Three qubits on a triangle with YY coupling, and one mode with transverse coupling

With Pauli matrices X, Y, Z and an untruncated oscillator a, in units of a's quantum,
H = 0.5(Z₁ + Z₂ + Z₃) + 0.5(Y₁Y₂ + Y₁Y₃ + Y₂Y₃) + a†a + (X₁ + X₂ + X₃)(a + a†).
Bound the ground energy E from below, by sums of squares and by constraints on the ground state's moments.

Bounds are rounded outwards (lower ones down, upper ones up). Gaps and percentages come from the printed numbers, unless stated otherwise.

H is real and commutes with Z₁Z₂Z₃(−1)^(a†a) and permutations of the qubits. A Ritz state with up to 40 quanta gives E ≤ −9.095031, which is S ≈ 7.36 below the uncoupled level at −1.732. Dropping the square A†A with A = X₁ + X₂ + X₃ + a leaves −3 + 0.5(Z₁ + Z₂ + Z₃) − 2(X₁X₂ + X₁X₃ + X₂X₃) + 0.5(Y₁Y₂ + Y₁Y₃ + Y₂Y₃), so E ≥ −9.3589, a gap of 0.036 S.

Any other squares A†A may be dropped too, if what remains acts on the qubits alone. Letting A combine a, a† and qubit operators of the same symmetry gives −9.1245, closing 89% of that gap. Further terms in A, the best pair first, with the runners-up in brackets:
(X₁X₂a + X₁X₃a + X₂X₃a) and (X₁X₂a† + X₁X₃a† + X₂X₃a†): −9.0989, 99% closed (in their place, the pair with Z₁Z₂Z₃a would reach about −9.1060 and that with (Z₁Z₂a + Z₁Z₃a + Z₂Z₃a) −9.1093).

Allowing every A that is linear in the oscillator is the same as minimizing ⟨H⟩ over moments of degree 2 with all ⟨A†A⟩ ≥ 0, and gives −9.0978. An eigenstate also has ⟨[H, O]⟩ = 0, which that optimum violates. Of the most violated cases, these four gain most, with shares from unrounded bounds:
[H, X₁Z₂a] = −Z₂ − iX₁Y₂ − X₁Z₂X₃ − X₁Z₂a + iY₁Z₂a + i(X₁X₂Y₃a − Z₁Z₂Y₃a) − 2i(X₁Y₂a² + X₁Y₂a†a) has the mean −0.16. Imposed alone, it closes 58% of what is left.
[H, X₁Z₂Z₃a] = −Z₂Z₃ − i(X₁Y₂Z₃ + X₁Z₂Y₃) − X₁Z₂Z₃a + iY₁Z₂Z₃a − 2i(X₁Y₂Z₃a² + X₁Y₂Z₃a†a + X₁Z₂Y₃a² + X₁Z₂Y₃a†a) has the mean 0.17. Imposed alone, it closes 41% of what is left.
[H, X₁Y₂Y₃a] = −Y₂Y₃ + i(X₁Y₂Z₃ + X₁Z₂Y₃) − i(Z₁Y₂a + Z₁Y₃a) − i(X₁X₂Y₃a + X₁Y₂X₃a − Y₁Y₂Y₃a) − X₁Y₂Y₃a + 2i(X₁Y₂Z₃a² + X₁Y₂Z₃a†a + X₁Z₂Y₃a² + X₁Z₂Y₃a†a) has the mean −0.16. Imposed alone, it closes 36% of what is left.
[H, X₁X₂a²] = −2(X₁a + X₂a) − 2X₁X₂X₃a − 2X₁X₂a² + i(X₁Y₂a² + Y₁X₂a²) − i(X₁Z₂Y₃a² + Z₁X₂Y₃a²) has the mean 0.13. Imposed alone, it closes 12% of what is left.
A ground state has ⟨O†[H, O]⟩ ≥ 0 as well, since O cannot lower its energy. One case limits the fourth moment:
O = a²: ⟨2(X₁a†²a + X₂a†²a + X₃a†²a) + 2a†²a²⟩ ≤ 0.

In the table O runs over the products whose commutator fits the degree, and ⟨Oᵢ†[H, Oⱼ]⟩ is a positive matrix. A row keeps the bound from a subset of its constraints if that came out higher.
constraints | moments | lower bound | gap/S | time
degree 2: squares | 35 | −9.0978 | 3.8e-4 | 20 ms
and [H, O] | 35 | −9.09519 | 2.2e-5 | 20 ms
and O†[H, O] | 35 | −9.09519* | 2.2e-5 | 0.1 s
degree 4: squares alone | 83 | −9.0978 | 3.8e-4 | 70 ms
and O†[H, O] for O = a² | 83 | −9.09551 | 6.5e-5 | 60 ms
and [H, O] | 83 | −9.095055 | 3.3e-6 | 90 ms
and O†[H, O] | 83 | −9.095055* | 3.3e-6 | 1 s
*Proved, but the solver was too inaccurate to tell whether these constraints give more.
Squares of degree 4 alone gain nothing, as their quartic terms cannot cancel. The solver's residuals are bounded with the ground state's ‖aᵏψ‖ ≤ 3ᵏ, which follows from taking those powers for O. Maximizing ⟨H⟩ under the last row's constraints gives E ≤ −9.0915 with no trial state.

With ⟨H⟩ held below the Ritz bound, the sixth row encloses these moments of the equal mixture of ground states:
moment | first row's optimum (uncertified) | proved
⟨Z₁⟩ | −0.087 | [−0.0858, −0.0856]
⟨Y₁Y₂⟩ | −0.042 | [−0.0403, −0.0401]
⟨X₁a⟩ | −2.966 | [−2.9680, −2.9672]
⟨a²⟩ | 8.898 | [8.901, 8.904]
⟨a†a⟩ | 8.893 | [8.897, 8.902]